Testing whether energies add for a three-term power-law potential in two dimensions

A particle in two dimensions has H = −∇² + V with V = r²/2 + r − 10/r (ħ²/2m = 1). E₀ is its lowest energy. The ground state has no node, so work among radial states. Here ∇²ψ = ψ″ + ψ′/r, with weight r. Let e₁ and e₂ be the corresponding energies with V replaced by V₁ = −10/r and by V₂ = r²/2 + r. Prove or refute the claim E₀ ≥ e₁ + e₂.

Bounds are rounded outwards (lower ones down, upper ones up). Percentages and bounds on e₁ + e₂ come from the rounded numbers as printed.

Adding the two Hamiltonians counts the kinetic energy twice, so the claim is not automatic. For real W(r), integrating ‖ψ′ + Wψ‖² by parts gives H = A†A + U, with A = d/dr + W and U = V + div W − W², where div W = W′ + W/r (it is enough to treat ψ that vanish near r = 0). As A†A ≥ 0, H ≥ inf U, and a number lies under U if the difference can be written with no negative term.

For V₁. With W = a, U = −a² + (a − 10)/r, and inf U is largest near a = 10.0. For W = 10,
  div W = 10/r and W² = 100
  U = −100
so e₁ ≥ −100.

For V₂. With W = br + a, U = (1/2 − b²)r² + (1 − 2ab)r + 2b − a² + a/r, and inf U is largest near a = 0.274 and b = 0.707. For W = 2r/3 + 1/3,
  div W = 4/3 + 1/(3r) and W² = 4r²/9 + 4r/9 + 1/9
  U = r²/18 + 5r/9 + 11/9 + 1/(3r)
  r(U − 151/72) = r³/18 + 5r²/9 − 7r/8 + 1/3 = (r − 3/4)²(r/18 + 169/288) + (5/96)(r − 1/4)² ≥ 0
so e₂ ≥ 151/72 > 2.09.

For V. The state ψ = e^(−ar) has ⟨rⁿ⁺¹⟩/⟨rⁿ⟩ = (n + 2)/(2a), and kinetic energy a². So ⟨H⟩ = a² + 3/(4a²) + 1/a − 20a, which has a minimum near a = 10.0, and a = 10 gives E₀ ≤ 100 + 3/400 + 1/10 − 200 = −39957/400 < −99.89.

So E₀ ≤ −99.89 < −97.91 ≤ e₁ + e₂, and the claim is false. Numerically (uncertified) e₁ ≈ −100.000, e₂ ≈ 2.383 and E₀ ≈ −99.893, so the sum is off by 2.3% of the kinetic energy (100).